Two-electron density-matrix bounds for CH₃SeH with C–Se at 3.3 Å, (8e, 8o)

The model geometry is Cs, with these bond lengths in Å: C–Se 1.95; C–H1, C–H3 1.09; C–H2 1.09; Se–H4 1.47. Angles: H2–C–Se 106°, H1–C–Se 111°, H4–Se–C 95°. Dihedrals: H1–C–Se–H4 62°, H2–C–Se–H4 180°. From there C–Se is set to 3.3 Å, the pieces moving rigidly. H is the Coulomb Hamiltonian of 8 electrons in the 8 natural orbitals of a ¹A′ CASSCF/def2-SVP solution, with 18 inner orbitals (13 a′, 5 a″) kept full. This finite model is defined by its integrals in double precision, and its lower bounds say nothing about the continuum.

Orbitals (Cs labels; main atomic weights):
1 (a′): σ(C–H); C 2s 50%, H1/H3 1s 30%
2 (a″): σ(C–H1, C–H3); C 2p 55%, H1/H3 1s 44%
3 (a′): σ(C–H2); C 2p 55%, H2 1s 29%
4 (a′): σ(C–Se); Se 4p 55%, C 2p 40%
5 (a′): σ*(C–Se); C 2p 47%, Se 4p 45%
6 (a′): σ*(C–H2); C 2p 38%, H2 1s 34%
7 (a″): σ*(C–H1, C–H3); H1/H3 1s 53%, C 2p 39%
8 (a′): σ*(C–H); C 2s 37%, H1/H3 1s 33%

The determinant Φ with occupations |22220000⟩ lies at −2439.5490 hartree. E is H's lowest singlet eigenvalue, in millihartree (mEh) from there, and −E will be called the correlation energy. How closely does each positivity condition bound E, and what does it forbid?

Energy bounds are rounded outwards (lower ones down, upper ones up). The gaps and percentages that follow come from the printed numbers, and are rounded down where marked ≥.

⟨H⟩ is linear in the one- and two-electron density matrices (the moments), so its minimum under conditions that every state obeys is a lower bound, here certified in interval arithmetic. The minimizing moments are called the optimum. With annihilators a, occupations n = a†a and their total N, ⟨B†B⟩ ≥ 0 for any linear combination B of monomials aa (D), a†a† (Q) or a†a (G). For aaa (T1) or a†aa (T2), the three-electron terms cancel in ⟨B†B + BB†⟩ ≥ 0. The moments are spin-invariant, and obey the sum rules ⟨X(N − 8)⟩ = ⟨XS_z⟩ = 0 for X = 1 or a†a. So the 8 electrons form 10 singlet and 18 triplet pairs, as do the 8 holes. The 616 distinct moments fill blocks of these sizes.
operators | A′ | A″
D, Q, spin 0 | 24 | 12
D, Q, spin 1 | 16 | 12
G, spin 0 | 40 | 24
G, spin 1 | 40 | 24
T1, spin 1/2 | 94 | 74
T1, spin 3/2 | 26 | 30
T2, spin 1/2 | 288 | 224
T2, spin 3/2 | 120 | 104

H couples Φ by V = 158 mEh to a function with occupations |22202000⟩ that lies Δ = 188 above it, so those two alone reach about Δ/2 − √(V² + Δ²/4) = −90. Full CI (924 ¹A′ functions) gives a state Ψ with the leading weights |22220000⟩ 0.745, |22202000⟩ 0.221, |12120101⟩ 0.0034, |11220011⟩ 0.0032, |22020200⟩ 0.0032, |20220020⟩ 0.0032 and occupations 1.983, 1.977, 1.976, 1.539, 0.461, 0.022, 0.021, 0.020. Ψ proves E ≤ −151.997 and is numerically exact, so a lower bound's gap to that is its own slack. Among cheaper upper bounds, CISD (87 functions) gives −136.1, CISDT (299 functions) gives −137.2 and CISDTQ (625 functions) gives −151.55.

In the ladder, Pauli caps each spin orbital at one electron. An eigenvalue is the least value of a condition's mean square over B with coefficients of norm 1, and the last column has those below −10⁻⁵ of the next two conditions, at each optimum.
conditions | E ≥ | gap | gap over −E | seconds | eigenvalues
D | −3222 | 3070.003 | 2020% | 0.3 | Q −2.1, G −7.5
D+Pauli | −2165 | 2013.003 | 1324% | 0.3 | Q −1.0, G −3.4
DQ | −587 | 435.003 | 286% | 0.4 | G −1.6, T1 −0.30
DG | −173.1 | 21.103 | 14% | 0.6 | Q −0.089, T1 −0.088
DQG | −166.43 | 14.433 | 9.5% | 0.7 | T1 −0.0085, T2 −0.015
DQG+T1 | −155.95 | 3.953 | 2.6% | 1.6 | T2 −0.0032
DQG+T2 | −152.285 | 0.288 | 0.19% | 8.3 | –
DQG+T1+T2 | −152.285 | 0.288 | 0.19% | 8.2 | –

D alone lets orbital 1 [σ(C–H)] hold 3.78 electrons, and Pauli closes 34% of the D gap.

The D+Pauli optimum violates Q, for example on orbitals 1 [σ(C–H)] and 2 [σ(C–H1, C–H3)]. Take B₁ = a†₁↑a†₂↓ and B₂ = a†₁↓a†₂↑.
rounded mean of | Ψ | D+Pauli
B₁†B₁ = (1−n₁↑)(1−n₂↓) = 1 − n₁↑ − n₂↓ + n₁↑n₂↓ | 0.002 | −0.170
B₂†B₂ = (1−n₁↓)(1−n₂↑) = 1 − n₁↓ − n₂↑ + n₁↓n₂↑ | 0.002 | −0.170
B₁†B₂ = a₂↓a₁↑a†₁↓a†₂↑ = a†₁↓a†₂↑a₂↓a₁↑ | −0.002 | 0.730
The last column's −0.170 for B₁ is already impossible, and the cross term makes it worse. For B = B₁ − B₂, ⟨B†B⟩ = −0.170 − 0.170 − 2×0.730 = −1.800, against 0.008 in Ψ. In all, Q closes 78% of the D+Pauli gap. Imposing this 2×2 block alone gives E ≥ −2093, or 4.6% of the gain from Q. All of Q on these 2 orbitals gives E ≥ −2026, or 8.8% of that gain.

The DQ optimum violates G, for example on orbitals 3 [σ(C–H2)], 4 [σ(C–Se)], 5 [σ*(C–Se)] and 6 [σ*(C–H2)]. Take B₁ = a†₅↑a₃↓ and B₂ = a†₄↑a₆↓.
rounded mean of | Ψ | DQ
B₁†B₁ = n₃↓(1−n₅↑) = n₃↓ − n₃↓n₅↑ | 0.761 | 0.570
B₂†B₂ = (1−n₄↑)n₆↓ = n₆↓ − n₄↑n₆↓ | 0.003 | 0.034
B₁†B₂ = a†₃↓a₅↑a†₄↑a₆↓ = a†₃↓a†₄↑a₆↓a₅↑ | 0.020 | 0.257
In the last column the cross term's size exceeds the Cauchy–Schwarz limit √(0.570×0.034) = 0.139. For B = B₁ − 2B₂, ⟨B†B⟩ = 0.570 + 4×0.034 − 4×0.257 = −0.322, against 0.693 in Ψ. In all, G closes 97% of the DQ gap. Imposing this 2×2 block alone gives E ≥ −582, or 1.2% of the gain from G. All of G on these 4 orbitals gives E ≥ −509, or 19% of that gain.

The DG optimum violates Q, for example on orbitals 3 [σ(C–H2)], 4 [σ(C–Se)] and 5 [σ*(C–Se)]. Take B₁ = a†₅↑a†₅↓, B₂ = a†₄↑a†₄↓ and B₃ = a†₃↑a†₃↓.
rounded mean of | Ψ | DG
B₁†B₁ = (1−n₅↑)(1−n₅↓) = 1 − n₅↑ − n₅↓ + n₅↑n₅↓ | 0.767 | 0.756
B₂†B₂ = (1−n₄↑)(1−n₄↓) = 1 − n₄↑ − n₄↓ + n₄↑n₄↓ | 0.228 | 0.218
B₃†B₃ = (1−n₃↑)(1−n₃↓) = 1 − n₃↑ − n₃↓ + n₃↑n₃↓ | 0.006 | 0.004
B₁†B₂ = a₅↓a₅↑a†₄↑a†₄↓ = a†₄↑a†₄↓a₅↓a₅↑ | −0.417 | −0.413
B₁†B₃ = a₅↓a₅↑a†₃↑a†₃↓ = a†₃↑a†₃↓a₅↓a₅↑ | −0.005 | −0.044
B₂†B₃ = a₄↓a₄↑a†₃↑a†₃↓ = a†₃↑a†₃↓a₄↓a₄↑ | 0.003 | −0.025
For B = B₁ + 2B₂ + 2B₃, the last column gives ⟨B†B⟩ = 0.756 + 4×0.218 + 4×0.004 − 4×0.413 − 4×0.044 − 8×0.025 = −0.384, against 0.039 in Ψ. In all, Q closes 32% of the DG gap. Imposing this 3×3 block alone gives E ≥ −172.8, or 4.5% of the gain from Q. All of Q on these 3 orbitals gives E ≥ −172.1, or 15% of that gain.

The DQG optimum violates T1, for example on orbitals 3 [σ(C–H2)], 6 [σ*(C–H2)] and 8 [σ*(C–H)]. Take B₁ = a₈↓a₈↑a₆↑ and B₂ = a₆↑a₃↓a₃↑ (braces are anticommutators).
rounded mean of | Ψ | DQG
{B₁†, B₁} = n₆↑n₈↑n₈↓ + (1−n₆↑)(1−n₈↑)(1−n₈↓) = 1 − n₆↑ − n₈↑ − n₈↓ + n₆↑n₈↑ + n₆↑n₈↓ + n₈↑n₈↓ | 0.9762 | 0.9825
{B₂†, B₂} = n₃↑n₃↓n₆↑ + (1−n₃↑)(1−n₃↓)(1−n₆↑) | 0.0025 | 0.0002
{B₁†, B₂} = [n₆↑ + (1−n₆↑)]a†₈↑a†₈↓a₃↓a₃↑ = a†₈↑a†₈↓a₃↓a₃↑ | −0.0308 | −0.0406
In the last column the cross term's size exceeds the Cauchy–Schwarz limit √(0.9825×0.0002) = 0.0140. For B = B₁ + 16B₂, ⟨B†B + BB†⟩ = 0.9825 + 256×0.0002 − 32×0.0406 = −0.2655, against 0.6306 in Ψ. In all, T1 closes 73% of the DQG gap. Imposing this 2×2 block alone gives E ≥ −166.40, or 0.3% of the gain from T1. All of T1 on these 3 orbitals gives E ≥ −166.36, or 0.7% of that gain.

The DQG optimum violates T2, for example on orbitals 1 [σ(C–H)], 2 [σ(C–H1, C–H3)] and 3 [σ(C–H2)]. Take B₁ = a†₃↓a₂↑a₁↑ and B₂ = a†₁↓a₃↑a₂↑.
rounded mean of | Ψ | DQG
{B₁†, B₁} = n₁↑n₂↑(1−n₃↓) + (1−n₁↑)(1−n₂↑)n₃↓ = n₃↓ + n₁↑n₂↑ − n₁↑n₃↓ − n₂↑n₃↓ | 0.0074 | 0.0075
{B₂†, B₂} = (1−n₁↓)n₂↑n₃↑ + n₁↓(1−n₂↑)(1−n₃↑) | 0.0037 | −0.0001
{B₁†, B₂} = [n₂↑ + (1−n₂↑)]a†₁↑a†₁↓a₃↓a₃↑ = a†₁↑a†₁↓a₃↓a₃↑ | 0.0027 | 0.0032
The last column's −0.0001 for B₂ is already impossible, and the cross term makes it worse. For B = B₁ − 2B₂, ⟨B†B + BB†⟩ = 0.0075 − 4×0.0001 − 4×0.0032 = −0.0057, against 0.0114 in Ψ. In all, T2 closes 98% of the DQG gap. Imposing this 2×2 block alone gives E ≥ −166.40, or 0.2% of the gain from T2. All of T2 on these 3 orbitals gives E ≥ −166.33, or 0.7% of that gain.

The DQG+T1 optimum violates T2, for example on orbitals 1 [σ(C–H)], 2 [σ(C–H1, C–H3)], 3 [σ(C–H2)], 4 [σ(C–Se)] and 7 [σ*(C–H1, C–H3)]. Take B₁ = a†₃↓a₃↑a₂↑, B₂ = a†₇↓a₇↑a₂↑, B₃ = a†₁↓a₂↑a₁↑ and B₄ = a†₄↓a₄↑a₂↑.
rounded mean of | Ψ | DQG+T1
{B₁†, B₁} = n₂↑n₃↑(1−n₃↓) + (1−n₂↑)(1−n₃↑)n₃↓ = n₃↓ + n₂↑n₃↑ − n₂↑n₃↓ − n₃↑n₃↓ | 0.00391 | 0.00398
{B₂†, B₂} = n₂↑n₇↑(1−n₇↓) + (1−n₂↑)(1−n₇↑)n₇↓ | 0.00335 | 0.00304
{B₃†, B₃} = n₁↑(1−n₁↓)n₂↑ + (1−n₁↑)n₁↓(1−n₂↑) | 0.00367 | 0.00283
{B₄†, B₄} = n₂↑n₄↑(1−n₄↓) + (1−n₂↑)(1−n₄↑)n₄↓ | 0.00165 | 0.00136
{B₁†, B₂} = [n₂↑ + (1−n₂↑)]a†₃↑a†₇↓a₇↑a₃↓ = a†₃↑a†₇↓a₇↑a₃↓ | 0.00057 | 0.00089
{B₁†, B₃} = −[n₂↑ + (1−n₂↑)]a†₁↓a†₃↑a₃↓a₁↑ = −a†₁↓a†₃↑a₃↓a₁↑ | 0.00224 | 0.00226
{B₁†, B₄} = [n₂↑ + (1−n₂↑)]a†₃↑a†₄↓a₄↑a₃↓ = a†₃↑a†₄↓a₄↑a₃↓ | −0.00076 | −0.00140
{B₂†, B₃} = −[n₂↑ + (1−n₂↑)]a†₁↓a†₇↑a₇↓a₁↑ = −a†₁↓a†₇↑a₇↓a₁↑ | −0.00068 | −0.00085
{B₂†, B₄} = [n₂↑ + (1−n₂↑)]a†₄↓a†₇↑a₇↓a₄↑ = a†₄↓a†₇↑a₇↓a₄↑ | 0.00010 | 0.00039
{B₃†, B₄} = −[n₂↑ + (1−n₂↑)]a†₁↑a†₄↓a₄↑a₁↓ = −a†₁↑a†₄↓a₄↑a₁↓ | 0.00073 | 0.00047
For B = B₁ − B₂ − B₃ + B₄, the last column gives ⟨B†B + BB†⟩ = 0.00398 + 0.00304 + 0.00283 + 0.00136 − 2×0.00089 − 2×0.00226 − 2×0.00140 − 2×0.00085 − 2×0.00039 − 2×0.00047 = −0.00131, against 0.00242 in Ψ. In all, T2 closes 93% of the DQG+T1 gap. Imposing this 4×4 block alone gives E ≥ −155.85, or 2.7% of the gain from T2. All of T2 on these 5 orbitals gives E ≥ −155.81, or 3.8% of that gain.

The optima's moments, here and above, are uncertified. In this selection, n with no arrow counts both spins.
rounded mean of | Ψ | DQG+T1+T2 | DQG+T1 | DQG | DQ
n₁ | 1.983 | 1.983 | 1.982 | 1.977 | 1.800
n₂ | 1.977 | 1.976 | 1.972 | 1.972 | 1.803
n₃ | 1.976 | 1.976 | 1.972 | 1.972 | 1.803
n₄ | 1.539 | 1.540 | 1.544 | 1.537 | 1.268
n₅ | 0.461 | 0.461 | 0.463 | 0.464 | 0.734
n₆ | 0.022 | 0.022 | 0.023 | 0.027 | 0.197
n₇ | 0.021 | 0.022 | 0.022 | 0.027 | 0.197
n₈ | 0.020 | 0.020 | 0.021 | 0.024 | 0.198
a†₅↑a†₅↓a₄↓a₄↑ | −0.417 | −0.417 | −0.415 | −0.420 | −0.236
a†₆↑a†₆↓a₃↓a₃↑ | −0.065 | −0.066 | −0.068 | −0.068 | −0.251
a†₇↑a†₇↓a₂↓a₂↑ | −0.065 | −0.066 | −0.068 | −0.069 | −0.250

So −152.285 ≤ E ≤ −151.997. CISD provably holds at least 136.1/166.43 ≥ 81.7% of the correlation energy by DQG, and 136.1/152.285 ≥ 89.3% by DQG+T1+T2.